Three-index conditions on a few orbitals: doublet TiH, (5e, 7o)

The bond length is set to 1.71 Å. H is the Coulomb Hamiltonian of 5 electrons in the 7 natural orbitals of a ²A₂ CASSCF/cc-pVDZ solution, with 9 inner orbitals (5 a₁, 2 b₁, 2 b₂) kept full. This finite model is defined by its integrals in double precision, and its lower bounds say nothing about the continuum.

Orbitals (C2v labels; main atomic weights; outer means beyond the valence shells):
1 (a₁): σ; H 1s 67%, Ti 4s 23%
2 (a₁): σ on Ti; Ti 4s 52%, Ti 3d 42%
3 (a₂): Ti 3dδ
4 (a₁): σ*; Ti 3d 46%, H 1s 22%, non-valence 13%
5 (b₁), 6 (b₂): outer Ti pπ
7 (a₁): outer σ

The determinant Φ with occupations |2210000⟩ and unpaired spins up lies at −848.9053 hartree. E is H's lowest doublet eigenvalue, in millihartree (mEh) from there, and −E will be called the correlation energy. On which orbitals must T1 and T2′ be imposed to mend the DQG lower bound?

Energy bounds are rounded outwards (lower ones down, upper ones up). The gaps and percentages that follow come from the printed numbers.

⟨H⟩ is linear in the one- and two-electron density matrices (the moments), so its minimum under conditions that every state obeys is a lower bound, here certified in interval arithmetic. The minimizing moments are called the optimum. With annihilators a, occupations n = a†a and their total N, ⟨B†B⟩ ≥ 0 for any linear combination B of monomials aa (D), a†a† (Q) or a†a (G). For aaa (T1) or a†aa (T2), the three-electron terms cancel in ⟨B†B + BB†⟩ ≥ 0. T2′ is ⟨B†B + CC†⟩ ≥ 0, where C is of type a†aa and B adds single annihilators to it. With S_z = S = 1/2, the sum rules are ⟨X(N↑ − 3)⟩ = ⟨X(N↓ − 2)⟩ = ⟨XS₊⟩ = 0 for X = 1 or a†a.

Full CI (120 ²A₂ functions) gives a state Ψ with the leading weights |2210000⟩ 0.760, |2012000⟩ 0.094, |2111000⟩ 0.077, |2010020⟩ 0.012, |2010200⟩ 0.012, |1111001⟩ 0.0094 and occupations 1.949, 1.648, 0.993, 0.295, 0.044, 0.044, 0.027. Ψ proves E ≤ −73.9416 and is numerically exact, so a lower bound's gap to that is its own slack. DQG gives E ≥ −78.26 in 0.2 s, a gap of 4.3184 mEh, or 5.8% of the correlation energy.

Restricted to k orbitals, T1 and T2′ are matrices with one row for each operator, or C(2k,3) + 2k C(2k,2) + 2k rows. The DQG optimum, with (uncertified) occupations 1.941, 1.637, 0.990, 0.298, 0.051, 0.051, 0.032, violates them by over 10⁻⁵ on 2 of the 21 pairs, 18 of the 35 triples and 33 of the 35 quadruples of orbitals. An eigenvalue is the least value of a condition's mean square over B with coefficients of norm 1. Each line below adds the conditions on one of the most violated sets to DQG, or on all sets of a size at once, as separate matrices.
orbitals | rows | lowest eigenvalue | E ≥ | DQG gap closed
{1,3} | 32 | −0.0021 | −78.24 | 0.5%
{4,7} | 32 | −0.00004 | −78.26 | 0%
{1,2,4} | 116 | −0.0043 | −78.20 | 1.4%
{2,3,4} | 116 | −0.0039 | −78.20 | 1.4%
{1,5,6} | 116 | −0.0037 | −78.05 | 4.9%
{1,2,4,7} | 288 | −0.0093 | −76.39 | 43%
{1,3,4,7} | 288 | −0.0072 | −77.93 | 7.6%
{1,2,3,4} | 288 | −0.0068 | −77.83 | 10%
{1,2,4,6} | 288 | −0.0058 | −78.16 | 2.3%
all pairs | 672 | – | −78.24 | 0.5%
all triples | 4060 | – | −77.72 | 13%

Now grow the best of those quadruples, 1 [σ], 2 [σ on Ti], 4 [σ*] and 7 [outer σ], by adding each time the orbital that exposes the lowest eigenvalue. The DQG optimum violates T1 on the set. Take B₁ = a₇↑a₄↓a₄↑, B₂ = a₇↑a₄↑a₂↓ and B₃ = a₇↑a₄↑a₁↓ (braces are anticommutators).
rounded mean of | Ψ | DQG
{B₁†, B₁} = n₄↑n₄↓n₇↑ + (1−n₄↑)(1−n₄↓)(1−n₇↑) = 1 − n₄↑ − n₄↓ − n₇↑ + n₄↑n₄↓ + n₄↑n₇↑ + n₄↓n₇↑ | 0.8008 | 0.7963
{B₂†, B₂} = n₂↓n₄↑n₇↑ + (1−n₂↓)(1−n₄↑)(1−n₇↑) | 0.0490 | 0.0494
{B₃†, B₃} = n₁↓n₄↑n₇↑ + (1−n₁↓)(1−n₄↑)(1−n₇↑) | 0.0079 | 0.0029
{B₁†, B₂} = −[n₄↑n₇↑ − (1−n₄↑)(1−n₇↑)]a†₄↓a₂↓ = (1 − n₄↑ − n₇↑)a†₄↓a₂↓ | −0.1025 | −0.1069
{B₁†, B₃} = −[n₄↑n₇↑ − (1−n₄↑)(1−n₇↑)]a†₄↓a₁↓ = (1 − n₄↑ − n₇↑)a†₄↓a₁↓ | −0.0047 | −0.0036
{B₂†, B₃} = [n₄↑n₇↑ − (1−n₄↑)(1−n₇↑)]a†₂↓a₁↓ = −(1 − n₄↑ − n₇↑)a†₂↓a₁↓ | −0.0139 | −0.0115
For B = B₁ + 5B₂ + 14B₃, the last column gives ⟨B†B + BB†⟩ = 0.7963 + 25×0.0494 + 196×0.0029 − 10×0.1069 − 28×0.0036 − 140×0.0115 = −0.1801, against 0.4716 in Ψ.
The DQG optimum violates T2′ on the set. Take B₁ = a†₁↓a₇↑a₄↑, B₂ = a†₄↓a₄↑a₁↑ and B₃ = a†₄↓a₇↑a₁↑.
rounded mean of | Ψ | DQG
{B₁†, B₁} = (1−n₁↓)n₄↑n₇↑ + n₁↓(1−n₄↑)(1−n₇↑) = n₁↓ − n₁↓n₄↑ − n₁↓n₇↑ + n₄↑n₇↑ | 0.8087 | 0.8105
{B₂†, B₂} = n₁↑n₄↑(1−n₄↓) + (1−n₁↑)(1−n₄↑)n₄↓ | 0.0697 | 0.0739
{B₃†, B₃} = n₁↑(1−n₄↓)n₇↑ + (1−n₁↑)n₄↓(1−n₇↑) | 0.0045 | 0.0046
{B₁†, B₂} = −[n₄↑ + (1−n₄↑)]a†₄↓a†₇↑a₁↓a₁↑ = −a†₄↓a†₇↑a₁↓a₁↑ | −0.0361 | −0.0392
{B₁†, B₃} = −[n₇↑ + (1−n₇↑)]a†₄↑a†₄↓a₁↓a₁↑ = −a†₄↑a†₄↓a₁↓a₁↑ | 0.0430 | 0.0608
{B₂†, B₃} = [n₁↑(1−n₄↓) − (1−n₁↑)n₄↓]a†₄↑a₇↑ = (n₁↑ − n₄↓)a†₄↑a₇↑ | −0.0080 | −0.0117
For B = B₁ − B₂ − 11B₃, the last column gives ⟨B†B + BB†⟩ = 0.8105 + 0.0739 + 121×0.0046 + 2×0.0392 − 22×0.0608 − 22×0.0117 = −0.0756, against 0.3731 in Ψ. With 288 rows on {1,2,4,7} (0.4 s), E ≥ −76.39: 43% of the DQG gap is closed.

Adding orbital 3, 5 or 6 would expose an eigenvalue of −0.012, −0.0035 or −0.0035, so 3 [Ti 3dδ] is next. The previous optimum violates T1 on the enlarged set. Take B₁ = a₃↓a₃↑a₂↓, B₂ = a₇↓a₃↓a₃↑ and B₃ = a₄↓a₃↓a₃↑.
rounded mean of | Ψ | optimum
{B₁†, B₁} = n₂↓n₃↑n₃↓ + (1−n₂↓)(1−n₃↑)(1−n₃↓) = 1 − n₂↓ − n₃↑ − n₃↓ + n₂↓n₃↑ + n₂↓n₃↓ + n₃↑n₃↓ | 0.0059 | 0.0095
{B₂†, B₂} = n₃↑n₃↓n₇↓ + (1−n₃↑)(1−n₃↓)(1−n₇↓) | 0.0066 | 0.0094
{B₃†, B₃} = n₃↑n₃↓n₄↓ + (1−n₃↑)(1−n₃↓)(1−n₄↓) | 0.0065 | 0.0030
{B₁†, B₂} = [n₃↑n₃↓ − (1−n₃↑)(1−n₃↓)]a†₂↓a₇↓ = −(1 − n₃↑ − n₃↓)a†₂↓a₇↓ | 0.0000 | −0.0023
{B₁†, B₃} = [n₃↑n₃↓ − (1−n₃↑)(1−n₃↓)]a†₂↓a₄↓ = −(1 − n₃↑ − n₃↓)a†₂↓a₄↓ | 0.0000 | −0.0027
{B₂†, B₃} = [n₃↑n₃↓ − (1−n₃↑)(1−n₃↓)]a†₇↓a₄↓ = −(1 − n₃↑ − n₃↓)a†₇↓a₄↓ | −0.0001 | −0.0057
For B = B₁ + B₂ + 2B₃, the last column gives ⟨B†B + BB†⟩ = 0.0095 + 0.0094 + 4×0.0030 − 2×0.0023 − 4×0.0027 − 4×0.0057 = −0.0073, against 0.0381 in Ψ.
The previous optimum violates T2′ on the enlarged set. For B = a†₃↑a₂↓a₁↓, {B†, B} = n₁↓n₂↓(1−n₃↑) + (1−n₁↓)(1−n₂↓)n₃↑ = n₃↑ + n₁↓n₂↓ − n₁↓n₃↑ − n₂↓n₃↑ has the mean 0.003 in Ψ, but −0.002 in that optimum. With 580 rows on {1,2,3,4,7} (0.6 s), E ≥ −74.787: 80% of the DQG gap is closed.

Adding orbital 5 or 6 would expose an eigenvalue of −0.00098 or −0.00098, so 6 [outer Ti pπ] is next. With 1,024 rows on {1,2,3,4,6,7} (1 s), E ≥ −74.730: 82% of the DQG gap is closed.

Orbital 5 [outer Ti pπ] comes last. The previous optimum violates T1 on the enlarged set. Take B₁ = a₆↑a₅↓a₃↑, B₂ = a₄↑a₃↓a₃↑, B₃ = a₃↓a₃↑a₂↑ and B₄ = a₃↓a₃↑a₁↑.
rounded mean of | Ψ | optimum
{B₁†, B₁} = n₃↑n₅↓n₆↑ + (1−n₃↑)(1−n₅↓)(1−n₆↑) = 1 − n₃↑ − n₅↓ − n₆↑ + n₃↑n₅↓ + n₃↑n₆↑ + n₅↓n₆↑ | 0.056955 | 0.057986
{B₂†, B₂} = n₃↑n₃↓n₄↑ + (1−n₃↑)(1−n₃↓)(1−n₄↑) | 0.005011 | 0.005343
{B₃†, B₃} = n₂↑n₃↑n₃↓ + (1−n₂↑)(1−n₃↑)(1−n₃↓) | 0.001568 | 0.003157
{B₄†, B₄} = n₁↑n₃↑n₃↓ + (1−n₁↑)(1−n₃↑)(1−n₃↓) | 0.000143 | 0.002162
{B₁†, B₂} = [n₃↑ + (1−n₃↑)]a†₅↓a†₆↑a₄↑a₃↓ = a†₅↓a†₆↑a₄↑a₃↓ | −0.010406 | −0.012126
{B₁†, B₃} = −[n₃↑ + (1−n₃↑)]a†₅↓a†₆↑a₃↓a₂↑ = −a†₅↓a†₆↑a₃↓a₂↑ | 0.006186 | 0.006129
{B₁†, B₄} = −[n₃↑ + (1−n₃↑)]a†₅↓a†₆↑a₃↓a₁↑ = −a†₅↓a†₆↑a₃↓a₁↑ | −0.000618 | −0.001107
{B₂†, B₃} = [n₃↑n₃↓ − (1−n₃↑)(1−n₃↓)]a†₄↑a₂↑ = −(1 − n₃↑ − n₃↓)a†₄↑a₂↑ | −0.002616 | −0.003316
{B₂†, B₄} = [n₃↑n₃↓ − (1−n₃↑)(1−n₃↓)]a†₄↑a₁↑ = −(1 − n₃↑ − n₃↓)a†₄↑a₁↑ | 0.000257 | −0.000241
{B₃†, B₄} = [n₃↑n₃↓ − (1−n₃↑)(1−n₃↓)]a†₂↑a₁↑ = −(1 − n₃↑ − n₃↓)a†₂↑a₁↑ | −0.000068 | −0.001363
For B = B₁ + 7B₂ + 8B₃ + 6B₄, the last column gives ⟨B†B + BB†⟩ = 0.057986 + 49×0.005343 + 64×0.003157 + 36×0.002162 − 14×0.012126 + 16×0.006129 − 12×0.001107 − 112×0.003316 − 84×0.000241 − 96×0.001363 = −0.007795, against 0.075938 in Ψ.
The previous optimum violates T2′ on the enlarged set. Take B₁ = a†₂↓a₆↑a₅↑, B₂ = a†₆↓a₅↑a₄↑ and B₃ = a†₅↓a₅↑a₃↑.
rounded mean of | Ψ | optimum
{B₁†, B₁} = (1−n₂↓)n₅↑n₆↑ + n₂↓(1−n₅↑)(1−n₆↑) = n₂↓ − n₂↓n₅↑ − n₂↓n₆↑ + n₅↑n₆↑ | 0.7871 | 0.7818
{B₂†, B₂} = n₄↑n₅↑(1−n₆↓) + (1−n₄↑)(1−n₅↑)n₆↓ | 0.0187 | 0.0212
{B₃†, B₃} = n₃↑n₅↑(1−n₅↓) + (1−n₃↑)(1−n₅↑)n₅↓ | 0.0033 | 0.0036
{B₁†, B₂} = −[n₅↑ + (1−n₅↑)]a†₆↑a†₆↓a₄↑a₂↓ = −a†₆↑a†₆↓a₄↑a₂↓ | −0.0108 | −0.0108
{B₁†, B₃} = [n₅↑ + (1−n₅↑)]a†₅↓a†₆↑a₃↑a₂↓ = a†₅↓a†₆↑a₃↑a₂↓ | 0.0444 | 0.0507
{B₂†, B₃} = −[n₅↑ + (1−n₅↑)]a†₄↑a†₅↓a₆↓a₃↑ = −a†₄↑a†₅↓a₆↓a₃↑ | −0.0032 | −0.0053
For B = B₁ − 3B₂ − 13B₃, the last column gives ⟨B†B + BB†⟩ = 0.7818 + 9×0.0212 + 169×0.0036 + 6×0.0108 − 26×0.0507 − 78×0.0053 = −0.0858, against 0.1739 in Ψ. With 1,652 rows on {1,2,3,4,5,6,7} (2.2 s), E ≥ −74.0655: 97% of the DQG gap is closed, and 0.1239 mEh (0.17% of the correlation energy) is left.

Leaving one orbital out loses part of the full gain, from DQG to T1 and T2′ on all orbitals:
orbital | occupation in Ψ | E ≥ | share of the full gain lost
1 [σ] | 1.949 | −77.29 | 77%
2 [σ on Ti] | 1.648 | −77.45 | 81%
3 [Ti 3dδ] | 0.993 | −75.314 | 30%
4 [σ*] | 0.295 | −77.33 | 78%
5 [outer Ti pπ] | 0.044 | −74.730 | 16%
6 [outer Ti pπ] | 0.044 | −74.730 | 16%
7 [outer σ] | 0.027 | −76.84 | 66%

So 5 of the 7 orbitals, with 35% of the rows, bring 83% of what all 7 gain.